Two qubits with XY exchange, and two modes with transverse coupling

With Pauli matrices X, Y, Z and untruncated oscillators a and b, in units of a's quantum,
H = 1.5Z₁ + 3Z₂ + 0.25(X₁X₂ + Y₁Y₂) + a†a + 2b†b + 0.5X₁(a + a†) + (0.4X₁ + 0.2X₂)(b + b†).
Bound the ground energy E from below, by sums of squares and by constraints on the ground state's moments.

Bounds are rounded outwards (lower ones down, upper ones up). Gaps and percentages come from the printed numbers, unless stated otherwise.

H is real and commutes with Z₁Z₂(−1)^(a†a + b†b). A Ritz state with up to 6 quanta gives E ≤ −4.60392785, which is S ≈ 0.104 below the uncoupled level at −4.500. Dropping the squares A†A with A = 0.5X₁ + a and 2A†A with A = 0.2X₁ + 0.1X₂ + b leaves −0.35 + 1.5Z₁ + 3Z₂ + 0.17X₁X₂ + 0.25Y₁Y₂, so E ≥ −4.8508, a gap of 2.4 S.

Any other squares A†A may be dropped too, if what remains acts on the qubits alone. Letting A combine a, a†, b, b† and qubit operators of the same symmetry gives −4.6077, closing 98% of that gap. Further terms in A, the best pair first, with the runners-up in brackets:
Z₁a and Z₁a†: −4.60460, 99.7% closed (in their place, the pair with Z₁Z₂a would reach about −4.60473 and that with Z₁b −4.60609).

Pruned and rounded, such a certificate is H = R + Σ Qᵢⱼvᵢ†vⱼ, with Q positive semidefinite and given by its lower triangle:
v = (X₁, iY₁, X₂, iY₂, a, a†, b, b†),
Q = [0.825; −0.75, 0.712; 0.125, −0.122, 1.503; −0.126, 0.125, −1.5, 1.5; 0.318, −0.182, −0.004, −0.006, 0.949; 0.182, −0.182, 0.004, −0.006, 0, 0.051; 0.282, −0.116, 0.12, −0.08, −0.03, −0.01, 1.977; 0.118, −0.116, 0.08, −0.08, 0.01, 0.03, 0, 0.023].
Expanding reproduces H's terms with oscillators, for example:
X₁a: 0.318 + 0.182 = 0.5
X₁b: 0.282 + 0.118 = 0.4
X₂b: 0.12 + 0.08 = 0.2
a†a: 0.949 + 0.051 = 1
b†b: 1.977 + 0.023 = 2
iY₁a: 0.182 − 0.182 = 0
X₂a: −0.004 + 0.004 = 0
iY₂a: 0.006 − 0.006 = 0
iY₁b: 0.116 − 0.116 = 0
iY₂b: 0.08 − 0.08 = 0
What remains is R = −4.614, so E ≥ −4.614. This short version closes 96% of the first gap.

Allowing every A that is linear in the oscillators is the same as minimizing ⟨H⟩ over moments of degree 2 with all ⟨A†A⟩ ≥ 0, and gives −4.60409. An eigenstate also has ⟨[H, O]⟩ = 0, which that optimum violates. Of the most violated cases, these four gain most, with shares from unrounded bounds:
[H, X₁X₂a²] = −X₂a − 2X₁X₂a² + 6iX₁Y₂a² + 3iY₁X₂a² has the mean 0.017. Imposed alone, it closes 18% of what is left.
[H, X₁X₂ab] = −0.2X₁a − 0.4X₂a − 0.5X₂b − 3X₁X₂ab + 6iX₁Y₂ab + 3iY₁X₂ab has the mean 0.0062. Imposed alone, it closes 2.0% of what is left.
[H, X₂a] = −0.5X₁X₂ − X₂a + 6iY₂a − 0.5iY₁Z₂a has the mean −0.0025. Imposed alone, it closes under 1% of what is left.
[H, Z₁X₂a] = −0.5iY₁X₂ − 0.5iY₁a − Z₁X₂a + 6iZ₁Y₂a − i(Y₁X₂a² + Y₁X₂a†a) − 0.8i(Y₁X₂ab + Y₁X₂b†a) has the mean −0.0025. Imposed alone, it closes under 1% of what is left.
A ground state has ⟨O†[H, O]⟩ ≥ 0 as well, since O cannot lower its energy. The cases that limit the fourth moments are
O = a²: ⟨X₁a†²a + 2a†²a²⟩ ≤ 0.
O = ab: ⟨0.4X₁a†b†a + 0.2X₂a†b†a + 0.5X₁a†b†b + 3a†b†ab⟩ ≤ 0.
O = b²: ⟨0.8X₁b†²b + 0.4X₂b†²b + 4b†²b²⟩ ≤ 0.

In the table O runs over the products whose commutator fits the degree, and ⟨Oᵢ†[H, Oⱼ]⟩ is a positive matrix.
constraints | moments | lower bound | gap/S | time
degree 2: squares | 65 | −4.60409 | 0.0016 | 10 ms
and [H, O] | 65 | −4.603982 | 5.2e-4 | 10 ms
and O†[H, O] | 65 | −4.603973 | 4.3e-4 | 40 ms
degree 4: squares alone | 291 | −4.60409 | 0.0016 | 0.1 s
and O†[H, O] for O = a², ab, b² | 291 | −4.60392820 | 3.4e-6 | 0.2 s
and [H, O] | 291 | −4.60392797 | 1.2e-6 | 0.2 s
and O†[H, O] | 291 | −4.60392787* | 1.9e-7 | 0.6 s
*Proved, but the solver was too inaccurate to tell whether these constraints give more.
Squares of degree 4 alone gain nothing, as their quartic terms cannot cancel. The solver's residuals are bounded with the ground state's ‖aᵏψ‖ ≤ 0.5ᵏ and ‖bᵏψ‖ ≤ 0.3ᵏ, which follow from taking those powers for O. Maximizing ⟨H⟩ under the last row's constraints gives E ≤ −4.6039278 with no trial state.

With ⟨H⟩ held below the Ritz bound, the sixth row encloses these moments of the equal mixture of ground states:
moment | first row's optimum (uncertified) | proved
⟨Z₁⟩ | −0.951 | [−0.9517, −0.9516]
⟨Z₂⟩ | −0.999 | [−0.9990, −0.9989]
⟨X₁X₂⟩ | 0.006 | [0.0056, 0.0057]
⟨Y₁Y₂⟩ | −0.004 | [−0.0035, −0.0034]
⟨X₁a⟩ | −0.145 | [−0.1437, −0.1436]
⟨X₁b⟩ | −0.085 | [−0.0852, −0.0851]
⟨X₂b⟩ | −0.021 | [−0.0212, −0.0211]
⟨a²⟩ | 0.072 | [0.0718, 0.0719]
⟨a†a⟩ | 0.024 | [0.0237, 0.0238]